Lower bounds from smaller clusters, for a trion on a neutral donor with hole mass 50 and electron mass 1

Five point charges move in continuous three-dimensional space, with H = Σ pᵢ²/2mᵢ + Σᵢ<ⱼ qᵢqⱼ/rᵢⱼ and ħ = 1. Particles 1 to 5 have charges +1, +1, −1, −1, −1 and masses ∞, 50, 1, 1, 1. E is the bottom of the spectrum. No exclusion principle is imposed, as if identical particles were bosons or all had different internal states. Labels such as 13 name groups of particles. Bound E by splitting H.

Bounds are rounded outwards (lower ones down, upper ones up). Gaps, and percentages of them, come from the printed numbers.

If H is split into pieces, E is at least the sum of their ground energies. An attraction −g/r with kinetic energy νk²/2, where the momentum k is conjugate to the separation, has the ground energy −g²/(2ν). An isolated pair has ν = 1/mᵢ + 1/mⱼ:
attracting pairs | g | ν | energy alone
13, 14, 15 | 1 | 1 | −0.5
23, 24, 25 | 1 | 1.02 | −0.4902

Drop the repulsions (12, 34, 35, 45) and divide each particle's kinetic energy equally among its attractions. Rounded down, the pairs get ν₁₃ = ν₁₄ = ν₁₅ = 0.5; ν₂₃ = ν₂₄ = ν₂₅ = 0.5066, so E ≥ −½[3 × 1/0.5 + 3 × 1/0.5066] ≥ −5.9610. Tuning the shares was found to gain under 1%.

Any combination Σcₙpₙ with cⱼ − cᵢ = 1 (and c₁ = 0) is conjugate to the separation of i and j. A semidefinite program picks
k₁₃ = 0.069p₂ + p₃ + 0.032p₄ + 0.032p₅, ν₁₃ = 0.54
k₁₄ = 0.069p₂ + 0.032p₃ + p₄ + 0.032p₅, ν₁₄ = 0.54
k₁₅ = 0.069p₂ + 0.032p₃ + 0.032p₄ + p₅, ν₁₅ = 0.54
k₂₃ = −0.086p₂ + 0.914p₃ − 0.036p₄ − 0.036p₅, ν₂₃ = 0.546
k₂₄ = −0.086p₂ − 0.036p₃ + 0.914p₄ − 0.036p₅, ν₂₄ = 0.546
k₂₅ = −0.086p₂ − 0.036p₃ − 0.036p₄ + 0.914p₅, ν₂₅ = 0.546
To three decimals, Σνk² is 0.02p₂² + 0.999p₃² + 0.999p₄² + 0.999p₅², and twice the kinetic energy is 0.02p₂² + p₃² + p₄² + p₅². Unrounded, the latter minus the former is positive semidefinite. So E ≥ −½[3 × 1/0.54 + 3 × 1/0.546] ≥ −5.5251.

A triple can also keep part of a repulsion. Each takes a positive part of the kinetic form, which fixes its three ν (rounded here, with their shares of the isolated values; the rest of each is spent in triples that lack that pair). Its energy is at least inf (hφ)/φ for its Hamiltonian h and any φ > 0 (Barta). Here log φ is a polynomial of 255 terms in compactified distances, and Bernstein expansions verify the infimum. With optimized shares:
134 (and likewise 135, 145): potential −0.365/r₁₃ − 0.365/r₁₄ + 0.51/r₃₄, with ν₁₃ = 0.2156 (22%), ν₁₄ = 0.2156 (22%), ν₃₄ = 0.4009 (20%). Its pair 13 alone would have −0.3090, and the triple is above −0.30933.
234 (and likewise 235, 245): potential −0.365/r₂₃ − 0.365/r₂₄ + 0.49/r₃₄, with ν₂₃ = 0.2156 (21%), ν₂₄ = 0.2156 (21%), ν₃₄ = 0.2573 (13%). Its pair 23 alone would have −0.3090, and the triple is above −0.30977.
123 (and likewise 124, 125): potential −0.27/r₁₃ − 0.27/r₂₃ + (1/3)/r₁₂, with ν₁₃ = 0.2211 (22%), ν₂₃ = 0.2211 (22%), ν₁₂ < 0.0001. Its pair 13 alone would have −0.1649, and the triple is above −0.16550.
So E ≥ −3 × 0.30933 − 3 × 0.30977 − 3 × 0.16550 ≥ −2.3538.

From above, 300 correlated Gaussians give E ≤ −1.2215, in ball arithmetic. Relative to that energy:
pieces | E ≥ | gap | seconds
pairs, equal shares | −5.9610 | 388% | –
pairs, mixed momenta | −5.5251 | 352% | 0.04
triples | −2.3538 | 93% | 76
Thus −2.3538 ≤ E ≤ −1.2215, from the row for triples. Triples close 74% of the gap that pairs leave.

The rest is uncertified. The triples' own trial energies add up to −2.3482, so up to about 0.49% of their gap comes from bounding them, and the rest from the splitting. With the repulsions dropped, the best triples would give about −5.31. In the Gaussian state the repulsion is 0.675 (12) and 1.34 (34, 35, 45), or 47% of the pairs' gap of 4.3036. Each triple's mean in that state exceeds its bound. The last column is the loss, relative to |E|, of the best splitting without that triple and its copies.
triple | mean | excess, over all copies | loss without it
134 (×3) | −0.15740 | 0.45579 | 47%
234 (×3) | −0.16106 | 0.44613 | 47%
123 (×3) | −0.08873 | 0.23031 | 43%

The relaxations' optimal ⟨1/r⟩, beside the Gaussian state's:
pairs | coupling | pairs' optimum | triples' optimum | Gaussians
12 | +1 | dropped | 0.38 | 0.675
13, 14, 15 | −1 | 1.85 | 0.85 | 0.746
23, 24, 25 | −1 | 1.83 | 0.85 | 0.737
34, 35, 45 | +1 | dropped | under 0.004 | 0.445